A lower bound from overlapping impurity models for heptafulvene in the Hubbard model

The molecule is C₈H₈, with the SMILES C=C1C=CC=CC=C1. Its eight carbons, numbered in that order, have one π orbital each, and the eight bonds are 1–2–…–8 and 2–8. The Hamiltonian is H = −t Σ hᵢⱼ + U Σ nᵢ↑nᵢ↓, where hᵢⱼ = Σσ (c†ᵢσ cⱼσ + h.c.) hops along a bond. Here t = 1 and U = 4, so energies are in units of t.

We bound E₀, the lowest energy of this finite lattice model with eight π electrons, by writing H as small impurity models plus free electrons.

Bounds are rounded outwards (lower ones down, upper ones up). Gaps and their percentages come from the printed numbers.

The Hückel levels are −2.091, −1.443, −1.247, −0.216, 0.445, 0.776, 1.802 and 1.974, so eight free electrons close a shell below a gap of 0.661. The best determinant found, which breaks spin symmetry with |n↑ − n↓| up to 0.85, gives −3.396 and a Lanczos vector of spin 0 over 4900 determinants gives E₀ ≤ −4.498. The difference, 1.102, serves as the correlation energy.

Let P be the spin-summed density matrix of free electrons at a temperature τ. For τ = 0.7, the best of seven tried for single atoms, the chemical potential is 0.005 and the occupations, each rounded from its full value, are 1.90, 1.78, 1.71, 1.16, 0.70, 0.50, 0.14 and 0.11. In P, atom i is tied to just one other orbital, its bath fᵢ ∝ Σ Pᵢⱼcⱼ over j ≠ i. Since 4n↑n↓ = 2(n − 1)² + 2(n − 1), we take from H, for each atom, the two-orbital piece 2(nᵢ − 1)² − vΣσ(c†ᵢσfᵢσ + h.c.) + a(nᵢ − 1) + b(Σσ f†ᵢσfᵢσ − 1), with fᵢ normalized. What remains has no interaction, and the lowest energies of all the parts add up to a lower bound, although the fᵢ overlap. A piece's lowest energy is taken over all electron numbers. Below, fᵢ is row i of 100P, rounded and without its smallest entries, for the first of the equivalent atoms; v, a and b are tuned; and the slack is the piece's mean in the symmetry-averaged trial state less its bound.

atoms | fᵢ ∝ | v | a | b | energy ≥ | slack
1 | 50c₂ − 6c₄ − 6c₇ | 0.37 | −0.1 | −0.04 | −0.2442 | 0.058
2 | 50c₁ + 44c₃ + 44c₈ − 5c₅ − 5c₆ | 0.78 | −0.14 | −0.19 | −0.8532 | 0.160
3, 8 | 50c₄ + 44c₂ − 6c₆ − 5c₇ | 0.51 | −0.14 | −0.12 | −0.4285 | 0.114
4, 7 | 50c₃ + 49c₅ − 6c₁ − 6c₇ − 5c₈ | 0.57 | −0.1 | −0.11 | −0.5165 | 0.115
5, 6 | 49c₄ + 49c₆ − 6c₈ − 5c₂ | 0.56 | −0.12 | −0.11 | −0.5015 | 0.123

The 8 pieces add up to at least −3.9904. H's one-body matrix less theirs has eigenvalues e = −0.3335, 0.1277, 0.1316, 0.1346, 0.1377, 0.1384, 0.7157 and 0.8177, and the remainder is Σ e(n − 1) over those orbitals. With 8 electrons Σ e(n − 1) is at least −1.750, so E₀ ≥ −1.75 − 3.9904 = −5.7404. The 8 pieces' slacks add up to 0.922, which is 74% of the 1.2424 between this and the upper bound. The pieces take so much hopping that the gap at the Fermi level shrinks from 0.661 to almost nothing in the remainder.

With P unrounded, τ sets how far the baths reach. A piece can also be a bond with its baths (orthogonalized to it and each other), any one-body terms and tuned shares of U. Each bound is found and verified in about 0.2 s for atoms and 1.1 s for bonds, and gaps are shares of the correlation energy.

τ | neighbours' share of Σ Pᵢⱼ², i ≠ j | E₀ ≥ from 8 atoms | gap | E₀ ≥ from 8 bonds | gap
0.1 | 84% | −6.467 | 179% | −5.249 | 68%
0.2 | 90% | −6.143 | 149% | −5.161 | 60%
0.3 | 93% | −5.912 | 128% | −5.097 | 54%
0.5 | 97% | −5.764 | 115% | −4.994 | 45%
0.7 | 99% | −5.730 | 112% | −4.922 | 38%
1 | 99.5% | −5.730 | 112% | −4.878 | 34%
2 | >99.9% | −5.772 | 116% | −4.956 | 42%

At τ = 1, the 9 connected triples with their baths (up to six orbitals, 21 s) give E₀ ≥ −4.672, a gap of 16%. Without baths, the bounds and gaps are −9.893 (490%) for atoms, −7.947 (313%) for bonds, −5.854 (123%) for triples and −5.009 (46%) for connected sets of four. At best, −4.672 ≤ E₀ ≤ −4.498. At other U, the best of those temperatures give:

U | best determinant | E₀ ≤ | τ | E₀ ≥ from atoms | gap | τ | E₀ ≥ from bonds | gap
0.5 | −8.9825 | −9.0208 | 0.1 | −9.0880 | 175% | 0.1 | −9.0428 | 57%
1 | −7.973 | −8.129 | 0.2 | −8.371 | 155% | 0.1 | −8.209 | 51%
2 | −5.978 | −6.601 | 0.3 | −7.251 | 104% | 0.7 | −6.879 | 45%
8 | −1.737 | −2.567 | 2 | −3.643 | 130% | 2 | −2.865 | 36%